Ground-state positivity for the XYZ model on a triangle

Each site has a spin ½ with Pauli matrices X, Y, Z, and a string is a product of these. Without a trial state, bound ⟨O⟩ from below in every ground state, for
  (a) H = X₁X₂ − 3X₁X₃ − 3X₂X₃ + Y₁Y₂ + Y₁Y₃ + Y₂Y₃ + 2Z₁Z₂ + 2Z₁Z₃ + 2Z₂Z₃
    O = X₂X₃
  (b) H = X₁X₂ + 2X₁X₃ + 2X₂X₃ + 2Y₁Y₂ + 3Y₁Y₃ + 3Y₂Y₃ + Z₁Z₂ + 4Z₁Z₃ + 4Z₂Z₃
    O = −X₂X₃
  (c) H = −3X₁X₂ − 2X₁X₃ − 2X₂X₃ − Y₁Y₂ − Y₁Y₃ − Y₂Y₃ + Z₁Z₂ + 2Z₁Z₃ + 2Z₂Z₃
    O = X₁X₃

Lower bounds are rounded down. Percentages come from the rounded numbers as printed.

(a) No operator A can lower a ground state's energy E₀, so ⟨A†[H, A]⟩ = ⟨A†(H − E₀)A⟩ ≥ 0. Write Re for the Hermitian part. A commutator with H has mean 0 in any eigenstate. Take
  A₁ = 9Y₁Y₃ + 12iY₁X₂Z₃ + 4iZ₁X₂Y₃ − 8Z₁Z₃ − 2Y₂Y₃ − 3Y₁Y₂ − 3iX₁Z₂Y₃ − 4iY₁Z₂X₃
    [H, A₁] = −22iZ₁X₂Y₃ − 36Y₁Y₃ − 26iY₁X₂Z₃ − 40iX₁Z₂Y₃ − 22Z₁Z₂ − 22Y₂Y₃ + 10iZ₁Y₂X₃ + 8iX₁Y₂Z₃ − 2Z₂Z₃ − 18iY₁Z₂X₃ − 24Y₁Y₂ + 46X₁X₂ − 28X₁X₃
    Re(A₁†[H, A₁]) = −416 + 298X₁X₂ − 516X₁X₃ + 664X₂X₃ − 158Z₁Z₂ − 132Y₁Y₂ − 96Z₂Z₃ − 190Y₂Y₃ − 130Z₁Z₃
  i[H, Y₁Z₂X₃]/2 = 3Z₁Z₂ − 3Y₁Y₂ − X₂X₃ + Z₂Z₃ + 2X₁X₃ − 2Y₁Y₃, whose mean is 0
  i[H, Y₁X₂Z₃]/2 = −Z₁Z₃ − 3Y₁Y₃ + Z₂Z₃ − X₂X₃ + 2X₁X₂ − 2Y₁Y₂, whose mean is 0
  i[H, Z₁Y₂X₃]/2 = −3Y₁Y₂ + 3Z₁Z₂ − X₁X₃ + Z₁Z₃ + 2X₂X₃ − 2Y₂Y₃, whose mean is 0
  i[H, Z₁X₂Y₃]/2 = Y₁Y₃ + 3Z₁Z₃ − X₁X₂ + Z₁Z₂ − 2Y₂Y₃ + 2X₂X₃, whose mean is 0
Let W = Re(A₁†[H, A₁]) + 202(i[H, Y₁Z₂X₃]/2) − 114(i[H, Y₁X₂Z₃]/2) − 170(i[H, Z₁Y₂X₃]/2) + 62(i[H, Z₁X₂Y₃]/2), and compare it with O term by term:
operator | coefficient in W | in 360·O
X₂X₃ | 664 + 202·(−1) − 114·(−1) − 170·2 + 62·2 = 360 | 360
X₁X₂ | 298 − 114·2 + 62·(−1) = 8 | 0
X₁X₃ | −516 + 202·2 − 170·(−1) = 58 | 0
Z₁Z₂ | −158 + 202·3 − 170·3 + 62 = 0 | 0
Y₁Y₂ | −132 + 202·(−3) − 114·(−2) − 170·(−3) = 0 | 0
Z₂Z₃ | −96 + 202 − 114 = −8 | 0
Y₂Y₃ | −190 − 170·(−2) + 62·(−2) = 26 | 0
Z₁Z₃ | −130 − 114·(−1) − 170 + 62·3 = 0 | 0
Y₁Y₃ | 202·(−2) − 114·(−3) + 62 = 0 | 0
1 | −416 | 0
So 360·O = W + 416 − 8X₁X₂ − 58X₁X₃ + 8Z₂Z₃ − 26Y₂Y₃. As ⟨W⟩ ≥ 0 and no string's mean exceeds 1 in size, ⟨O⟩ ≥ (416 − 8 − 58 − 8 − 26)/360 = 79/90 ≥ 0.8777.

Numerically (uncertified) the least mean is 0.967, of which the bound proves 91%.

(b) Take
  A₁ = Y₂X₃ + 5X₁Y₂ − 7iX₁Z₂X₃ − 2Y₁X₂ − 5iY₁Z₂Y₃ + 5X₂Y₃ + 4iZ₁ − 7iZ₃
    [H, A₁] = 22iX₁Z₂X₃ − 8iZ₂ + 28Y₂X₃ − 24iZ₁ − 12iZ₁Y₂Y₃ − 6X₁Y₃ + 38Y₁X₂ − 4iX₁X₂Z₃ − 44X₁Y₂ − 50iZ₁X₂X₃ + 32Y₁X₃ + 18iY₁Y₂Z₃ + 14iZ₃ − 8X₂Y₃ − 8iY₁Z₂Y₃
    Re(A₁†[H, A₁]) = −616 + 72X₁X₂ − 890X₂X₃ − 42Z₁Z₃ − 98X₁X₃ + 2Z₁Z₂ − 24Y₁Y₂ − 44Y₁Y₃ − 446Y₂Y₃ + 406Z₂Z₃
  i[H, Y₁Z₂X₃]/2 = −2Z₁Z₂ + 2Y₁Y₂ − 2X₂X₃ + 3Z₂Z₃ + X₁X₃ − 4Y₁Y₃, whose mean is 0
  i[H, Y₁X₂Z₃]/2 = −Z₁Z₃ + 2Y₁Y₃ + 2Z₂Z₃ − 3X₂X₃ + 4X₁X₂ − 4Y₁Y₂, whose mean is 0
  i[H, Z₁Y₂X₃]/2 = 2Y₁Y₂ − 2Z₁Z₂ − 2X₁X₃ + 3Z₁Z₃ + X₂X₃ − 4Y₂Y₃, whose mean is 0
  i[H, Z₁X₂Y₃]/2 = Y₁Y₃ − 2Z₁Z₃ − 3X₁X₂ + 3Z₁Z₂ − Y₂Y₃ + 4X₂X₃, whose mean is 0
Let W = Re(A₁†[H, A₁]) − 78(i[H, Y₁Z₂X₃]/2) − 88(i[H, Y₁X₂Z₃]/2) − 86(i[H, Z₁Y₂X₃]/2) − 101(i[H, Z₁X₂Y₃]/2):
operator | in W | in 960·O
X₂X₃ | −890 − 78·(−2) − 88·(−3) − 86 − 101·4 = −960 | −960
X₁X₂ | 72 − 88·4 − 101·(−3) = 23 | 0
Z₁Z₃ | −42 − 88·(−1) − 86·3 − 101·(−2) = −10 | 0
X₁X₃ | −98 − 78 − 86·(−2) = −4 | 0
Z₁Z₂ | 2 − 78·(−2) − 86·(−2) − 101·3 = 27 | 0
Y₁Y₂ | −24 − 78·2 − 88·(−4) − 86·2 = 0 | 0
Y₁Y₃ | −44 − 78·(−4) − 88·2 − 101 = −9 | 0
Y₂Y₃ | −446 − 86·(−4) − 101·(−1) = −1 | 0
Z₂Z₃ | 406 − 78·3 − 88·2 = −4 | 0
1 | −616 | 0
So 960·O = W + 616 − 23X₁X₂ + 10Z₁Z₃ + 4X₁X₃ − 27Z₁Z₂ + 9Y₁Y₃ + Y₂Y₃ + 4Z₂Z₃. Thus ⟨O⟩ ≥ (616 − 23 − 10 − 4 − 27 − 9 − 1 − 4)/960 = 269/480 ≥ 0.5604.

Numerically the least mean is 0.602, of which the bound proves 93%.

(c) Take
  A₁ = Z₁ − iY₁X₃ − 3iY₁X₂ + 3Z₁X₂X₃
    [H, A₁] = 18iY₁X₂ − 18Z₁X₂X₃ − 22Z₁ + 22iY₁X₃ − 2iX₁Y₂ + 6iY₂X₃ + 6Z₂ − 2X₁Z₂X₃ − 2iX₁Y₃ + 2Z₃ + 12iX₂Y₃ − 12X₁X₂Z₃ + 14Y₁Y₂Z₃ + 10Y₁Z₂Y₃
    Re(A₁†[H, A₁]) = −152 + 168X₁X₂ − 168X₂X₃ + 152X₁X₃ − 68Y₁Y₃ − 68Z₁Z₃ + 8Y₁Y₂ + 44Y₂Y₃ − 8Z₁Z₂ − 52Z₂Z₃
  A₂ = 4Z₁Z₂ − 2iY₁Z₂X₃ − 2iZ₁Y₂X₃ + iX₁Z₂Y₃ + iZ₁X₂Y₃
    [H, A₂] = 16Y₁Y₂ + 16iZ₁Y₂X₃ + 16iY₁Z₂X₃ − 20Z₁Z₂ + 8Z₂Z₃ + 8Z₁Z₃ + 4X₁X₂ − 4X₂X₃ − 4X₁X₃ − 8iZ₁X₂Y₃ − 8iX₁Z₂Y₃
    Re(A₂†[H, A₂]) = −160 − 128X₁X₂ + 144X₂X₃ + 144X₁X₃ + 68Z₁Z₃ + 68Z₂Z₃ − 16Y₁Y₂ + 72Y₂Y₃ + 72Y₁Y₃ − 16Z₁Z₂
  i[H, Z₁Y₂X₃]/2 = −2Y₁Y₂ + 2Z₁Z₂ + X₁X₃ − Z₁Z₃ + X₂X₃ − 2Y₂Y₃, whose mean is 0
  i[H, X₁Y₂Z₃]/2 = 3Z₂Z₃ − 2Y₂Y₃ − Z₁Z₃ + X₁X₃ − 2Y₁Y₂ + 2X₁X₂, whose mean is 0
  i[H, Y₁Z₂X₃]/2 = 2Z₁Z₂ − 2Y₁Y₂ + X₂X₃ − Z₂Z₃ + X₁X₃ − 2Y₁Y₃, whose mean is 0
  i[H, X₁Z₂Y₃]/2 = −3Y₂Y₃ + 2Z₂Z₃ − Z₁Z₂ + X₁X₂ − Y₁Y₃ + 2X₁X₃, whose mean is 0
Let W = Re(A₁†[H, A₁]) + Re(A₂†[H, A₂]) + 42(i[H, Z₁Y₂X₃]/2) − 32(i[H, X₁Y₂Z₃]/2) − 14(i[H, Y₁Z₂X₃]/2) + 32(i[H, X₁Z₂Y₃]/2):
operator | in W | in 356·O
X₁X₃ | 152 + 144 + 42 − 32 − 14 + 32·2 = 356 | 356
X₁X₂ | 168 − 128 − 32·2 + 32 = 8 | 0
X₂X₃ | −168 + 144 + 42 − 14 = 4 | 0
Y₁Y₃ | −68 + 72 − 14·(−2) + 32·(−1) = 0 | 0
Z₁Z₃ | −68 + 68 + 42·(−1) − 32·(−1) = −10 | 0
Y₁Y₂ | 8 − 16 + 42·(−2) − 32·(−2) − 14·(−2) = 0 | 0
Y₂Y₃ | 44 + 72 + 42·(−2) − 32·(−2) + 32·(−3) = 0 | 0
Z₁Z₂ | −8 − 16 + 42·2 − 14·2 + 32·(−1) = 0 | 0
Z₂Z₃ | −52 + 68 − 32·3 − 14·(−1) + 32·2 = −2 | 0
1 | −152 − 160 = −312 | 0
So 356·O = W + 312 − 8X₁X₂ − 4X₂X₃ + 2Z₂Z₃ + 10Z₁Z₃. Thus ⟨O⟩ ≥ (312 − 8 − 4 − 2 − 10)/356 = 72/89 ≥ 0.8089.

Numerically the least mean is 0.855, of which the bound proves 95%.